Two-electron density-matrix bounds for BrBO, (12e, 10o)

The model geometry is linear, with these bond lengths in Å: B–O 1.20; B–Br 1.84. H is the Coulomb Hamiltonian of 12 electrons in the 10 natural orbitals of a ¹A₁ CASSCF/cc-pVDZ solution, with 18 inner orbitals (11 a₁, 1 a₂, 3 b₁, 3 b₂) kept full. This finite model is defined by its integrals in double precision, and its lower bounds say nothing about the continuum.

Orbitals (C2v labels; main atomic weights):
1 (b₁), 2 (b₂): Br 4pπ
3 (a₁): σ(B–O, B–Br); Br 4p 50%, B 2s 27%
4 (a₁): σ(B–O, B–Br); O 2p 56%, B 2p 23%
5 (b₁), 6 (b₂): π(B–O); O 2p 75%, B 2p 23%
7 (b₁), 8 (b₂): π*(B–O); B 2p 63%, O 2p 22%, non-valence 11%
9 (a₁): σ*(B–O, B–Br); B 2s 56%, Br 4p 19%, non-valence 11%
10 (a₁): σ*(B–O, B–Br); B 2p 40%, Br 4p 14%, non-valence 28%

The determinant Φ with occupations |2222220000⟩ lies at −2672.0129 hartree. E is H's lowest singlet eigenvalue, in millihartree (mEh) from there, and −E will be called the correlation energy. How closely does each positivity condition bound E, and what does it forbid?

Energy bounds are rounded outwards (lower ones down, upper ones up). The gaps and percentages that follow come from the printed numbers, and are rounded down where marked ≥.

⟨H⟩ is linear in the one- and two-electron density matrices (the moments), so its minimum under conditions that every state obeys is a lower bound, here certified in interval arithmetic. The minimizing moments are called the optimum. With annihilators a, occupations n = a†a and their total N, ⟨B†B⟩ ≥ 0 for any linear combination B of monomials aa (D), a†a† (Q) or a†a (G). For aaa (T1) or a†aa (T2), the three-electron terms cancel in ⟨B†B + BB†⟩ ≥ 0. The moments are spin-invariant, and obey the sum rules ⟨X(N − 12)⟩ = ⟨XS_z⟩ = 0 for X = 1 or a†a. So the 12 electrons form 21 singlet and 45 triplet pairs, and the 8 holes 10 and 18. The 755 distinct moments fill blocks of these sizes.
operators | A₁ | A₂ | B₁ | B₂
D, Q, spin 0 | 22 | 9 | 12 | 12
D, Q, spin 1 | 12 | 9 | 12 | 12
G, spin 0 | 34 | 18 | 24 | 24
G, spin 1 | 34 | 18 | 24 | 24
T1, spin 1/2 | 92 | 72 | 83 | 83
T1, spin 3/2 | 28 | 36 | 28 | 28
T2, spin 1/2 | 280 | 216 | 252 | 252
T2, spin 3/2 | 120 | 108 | 111 | 111

H couples Φ by V = 255 mEh to a function with occupations |2222111100⟩ that lies Δ = 1537 above it, so those two alone reach about Δ/2 − √(V² + Δ²/4) = −41. Full CI (3,588 ¹A₁ functions) gives a state Ψ with the leading weights |2222220000⟩ 0.936, |2222111100⟩ 0.013, |2222022000⟩ 0.0091, |2222200200⟩ 0.0091, |2211220011⟩ 0.0033, |2221121010⟩ 0.0033 and occupations 1.997, 1.997, 1.980, 1.977, 1.957, 1.957, 0.045, 0.045, 0.028, 0.016. Ψ proves E ≤ −135.564 and is numerically exact, so a lower bound's gap to that is its own slack. Among cheaper upper bounds, CISD (97 functions) gives −126.4, CISDT (473 functions) gives −127.8 and CISDTQ (1,435 functions) gives −135.23.

In the ladder, Pauli caps each spin orbital at one electron. An eigenvalue is the least value of a condition's mean square over B with coefficients of norm 1, and the last column has those below −10⁻⁵ of the next two conditions, at each optimum.
conditions | E ≥ | gap | gap over −E | seconds | eigenvalues
D | −14067 | 13931.436 | 10277% | 0.3 | Q −5.0, G −30
D+Pauli | −12055 | 11919.436 | 8792% | 0.4 | Q −1.0, G −10
DQ | −849 | 713.436 | 526% | 0.5 | G −1.3, T1 −0.32
DG | −155.38 | 19.816 | 15% | 0.7 | Q −0.039, T1 −0.033
DQG | −145.54 | 9.976 | 7.4% | 0.9 | T1 −0.0048, T2 −0.0070
DQG+T1 | −141.30 | 5.736 | 4.2% | 1.9 | T2 −0.0028
DQG+T2 | −136.248 | 0.684 | 0.50% | 14 | –
DQG+T1+T2 | −136.248 | 0.684 | 0.50% | 11 | –

D alone lets orbital 4 [σ(B–O, B–Br)] hold 5.35 electrons, and Pauli closes 14% of the D gap.

The D+Pauli optimum violates Q, for example on orbital 2 [Br 4pπ]. For B = a†₂↑a†₂↓, B†B = (1−n₂↑)(1−n₂↓) = 1 − n₂↑ − n₂↓ + n₂↑n₂↓ has the rounded mean 0.000 in Ψ, but −0.982 in that optimum. In all, Q closes 94% of the D+Pauli gap. Imposing this inequality alone gives E ≥ −11261, or 7.1% of the gain from Q.

The DQ optimum violates G, for example on orbitals 7, 8 [π*(B–O)]. Take B₁ = a†₈↑a₇↓ and B₂ = a†₇↑a₈↓.
rounded mean of | Ψ | DQ
B₁†B₁ = n₇↓(1−n₈↑) = n₇↓ − n₇↓n₈↑ | 0.017 | −0.006
B₂†B₂ = (1−n₇↑)n₈↓ = n₈↓ − n₇↑n₈↓ | 0.017 | −0.006
B₁†B₂ = a†₇↓a₈↑a†₇↑a₈↓ = −a†₇↑a†₇↓a₈↓a₈↑ | −0.002 | −0.079
The last column's −0.006 for B₁ is already impossible, and the cross term makes it worse. For B = B₁ + B₂, ⟨B†B⟩ = −0.006 − 0.006 − 2×0.079 = −0.170, against 0.030 in Ψ. In all, G closes 99% of the DQ gap. Imposing this 2×2 block alone gives E ≥ −847, or 0.3% of the gain from G. All of G on these 2 orbitals gives E ≥ −845, or 0.6% of that gain.

The DG optimum violates Q, for example on orbitals 5 [π(B–O)] and 7 [π*(B–O)]. Take B₁ = a†₇↑a†₇↓ and B₂ = a†₅↑a†₅↓.
rounded mean of | Ψ | DG
B₁†B₁ = (1−n₇↑)(1−n₇↓) = 1 − n₇↑ − n₇↓ + n₇↑n₇↓ | 0.966 | 0.968
B₂†B₂ = (1−n₅↑)(1−n₅↓) = 1 − n₅↑ − n₅↓ + n₅↑n₅↓ | 0.011 | 0.006
B₁†B₂ = a₇↓a₇↑a†₅↑a†₅↓ = a†₅↑a†₅↓a₇↓a₇↑ | −0.097 | −0.112
In the last column the cross term's size exceeds the Cauchy–Schwarz limit √(0.968×0.006) = 0.076. For B = B₁ + 6B₂, ⟨B†B⟩ = 0.968 + 36×0.006 − 12×0.112 = −0.160, against 0.198 in Ψ. In all, Q closes 50% of the DG gap. Imposing this 2×2 block alone gives E ≥ −155.15, or 2.3% of the gain from Q. All of Q on these 2 orbitals gives E ≥ −155.14, or 2.4% of that gain.

The DQG optimum violates T1, for example on orbitals 4 [σ(B–O, B–Br)] and 9, 10 [σ*(B–O, B–Br)]. For B = a₁₀↑a₉↑a₄↑ (braces are anticommutators), {B†, B} = n₄↑n₉↑n₁₀↑ + (1−n₄↑)(1−n₉↑)(1−n₁₀↑) = 1 − n₄↑ − n₉↑ − n₁₀↑ + n₄↑n₉↑ + n₄↑n₁₀↑ + n₉↑n₁₀↑ has the mean 0.0005 in Ψ, but −0.0007 in that optimum. In all, T1 closes 43% of the DQG gap. Imposing this inequality alone gives E ≥ −145.51, or 0.7% of the gain from T1. All of T1 on these 3 orbitals gives E ≥ −145.49, or 1.2% of that gain.

The DQG optimum violates T2, for example on orbitals 3, 4 [σ(B–O, B–Br)], 5 [π(B–O)] and 9, 10 [σ*(B–O, B–Br)]. Take B₁ = a†₅↓a₉↑a₄↑, B₂ = a†₅↓a₁₀↑a₃↑ and B₃ = a†₅↓a₉↑a₃↑.
rounded mean of | Ψ | DQG
{B₁†, B₁} = n₄↑(1−n₅↓)n₉↑ + (1−n₄↑)n₅↓(1−n₉↑) = n₅↓ − n₄↑n₅↓ + n₄↑n₉↑ − n₅↓n₉↑ | 0.0049 | 0.0055
{B₂†, B₂} = n₃↑(1−n₅↓)n₁₀↑ + (1−n₃↑)n₅↓(1−n₁₀↑) | 0.0070 | 0.0042
{B₃†, B₃} = n₃↑(1−n₅↓)n₉↑ + (1−n₃↑)n₅↓(1−n₉↑) | 0.0049 | 0.0041
{B₁†, B₂} = [(1−n₅↓) + n₅↓]a†₄↑a†₉↑a₁₀↑a₃↑ = a†₄↑a†₉↑a₁₀↑a₃↑ | 0.0046 | 0.0043
{B₁†, B₃} = [(1−n₅↓)n₉↑ − n₅↓(1−n₉↑)]a†₄↑a₃↑ = −(n₅↓ − n₉↑)a†₄↑a₃↑ | 0.0016 | 0.0011
{B₂†, B₃} = [n₃↑(1−n₅↓) − (1−n₃↑)n₅↓]a†₁₀↑a₉↑ = (n₃↑ − n₅↓)a†₁₀↑a₉↑ | 0.0040 | 0.0044
For B = B₁ − 2B₂ + B₃, the last column gives ⟨B†B + BB†⟩ = 0.0055 + 4×0.0042 + 0.0041 − 4×0.0043 + 2×0.0011 − 4×0.0044 = −0.0062, against 0.0066 in Ψ. In all, T2 closes 93% of the DQG gap. Imposing this 3×3 block alone gives E ≥ −145.49, or 0.5% of the gain from T2. All of T2 on these 5 orbitals gives E ≥ −144.94, or 6.5% of that gain.

The DQG+T1 optimum violates T2, for example on orbitals 1, 2 [Br 4pπ], 5, 6 [π(B–O)] and 7, 8 [π*(B–O)]. Take B₁ = a†₁↓a₆↑a₂↑, B₂ = a†₇↓a₈↑a₆↑, B₃ = a†₂↓a₆↑a₁↑ and B₄ = a†₂↓a₅↑a₂↑, with {B₂†, B₄} = 0.
rounded mean of | Ψ | DQG+T1
{B₁†, B₁} = (1−n₁↓)n₂↑n₆↑ + n₁↓(1−n₂↑)(1−n₆↑) = n₁↓ − n₁↓n₂↑ − n₁↓n₆↑ + n₂↑n₆↑ | 0.00126 | 0.00192
{B₂†, B₂} = n₆↑(1−n₇↓)n₈↑ + (1−n₆↑)n₇↓(1−n₈↑) | 0.00183 | 0.00185
{B₃†, B₃} = n₁↑(1−n₂↓)n₆↑ + (1−n₁↑)n₂↓(1−n₆↑) | 0.00129 | 0.00146
{B₄†, B₄} = n₂↑(1−n₂↓)n₅↑ + (1−n₂↑)n₂↓(1−n₅↑) | 0.00087 | 0.00071
{B₁†, B₂} = −[n₆↑ + (1−n₆↑)]a†₂↑a†₇↓a₈↑a₁↓ = −a†₂↑a†₇↓a₈↑a₁↓ | 0.00083 | 0.00113
{B₁†, B₃} = −[n₆↑ + (1−n₆↑)]a†₂↑a†₂↓a₁↓a₁↑ = −a†₂↑a†₂↓a₁↓a₁↑ | −0.00040 | −0.00080
{B₁†, B₄} = −[n₂↑ + (1−n₂↑)]a†₂↓a†₆↑a₅↑a₁↓ = −a†₂↓a†₆↑a₅↑a₁↓ | 0.00000 | −0.00066
{B₂†, B₃} = −[n₆↑ + (1−n₆↑)]a†₂↓a†₈↑a₇↓a₁↑ = −a†₂↓a†₈↑a₇↓a₁↑ | 0.00000 | 0.00018
{B₃†, B₄} = [(1−n₂↓) + n₂↓]a†₁↑a†₆↑a₅↑a₂↑ = a†₁↑a†₆↑a₅↑a₂↑ | 0.00003 | −0.00030
For B = 3B₁ − 2B₂ + 2B₃ + 3B₄, the last column gives ⟨B†B + BB†⟩ = 9×0.00192 + 4×0.00185 + 4×0.00146 + 9×0.00071 − 12×0.00113 − 12×0.00080 − 18×0.00066 − 8×0.00018 − 12×0.00030 = −0.00317, against 0.01725 in Ψ. In all, T2 closes 88% of the DQG+T1 gap. Imposing this 4×4 block alone gains next to nothing. All of T2 on these 6 orbitals gives E ≥ −141.20, or 2.0% of the gain from T2.

The optima's moments, here and above, are uncertified. In this selection, n with no arrow counts both spins, and S is an orbital's spin.
rounded mean of | Ψ | DQG+T1+T2 | DQG+T1 | DQG | DQ
n₁, n₂ | 1.997 | 1.997 | 1.995 | 1.996 | 1.772
n₃ | 1.980 | 1.980 | 1.979 | 1.975 | 1.816
n₄ | 1.977 | 1.977 | 1.977 | 1.976 | 1.648
n₅, n₆ | 1.957 | 1.956 | 1.954 | 1.952 | 1.677
n₇, n₈ | 0.045 | 0.045 | 0.048 | 0.049 | 0.425
n₉ | 0.028 | 0.028 | 0.032 | 0.035 | 0.560
n₁₀ | 0.016 | 0.017 | 0.017 | 0.019 | 0.229
a†₇↑a†₇↓a₅↓a₅↑ | −0.097 | −0.098 | −0.102 | −0.100 | −0.296
a†₉↑a†₉↓a₃↓a₃↑ | −0.049 | −0.049 | −0.044 | −0.027 | −0.053
a†₉↑a†₉↓a₄↓a₄↑ | −0.039 | −0.039 | −0.043 | −0.048 | −0.069
S₅·S₇ | −0.014 | −0.013 | −0.014 | −0.014 | −0.034
S₄·S₉ | −0.005 | −0.005 | −0.005 | −0.005 | −0.036

So −136.248 ≤ E ≤ −135.564. CISD provably holds at least 126.4/145.54 ≥ 86.8% of the correlation energy by DQG, and 126.4/136.248 ≥ 92.7% by DQG+T1+T2.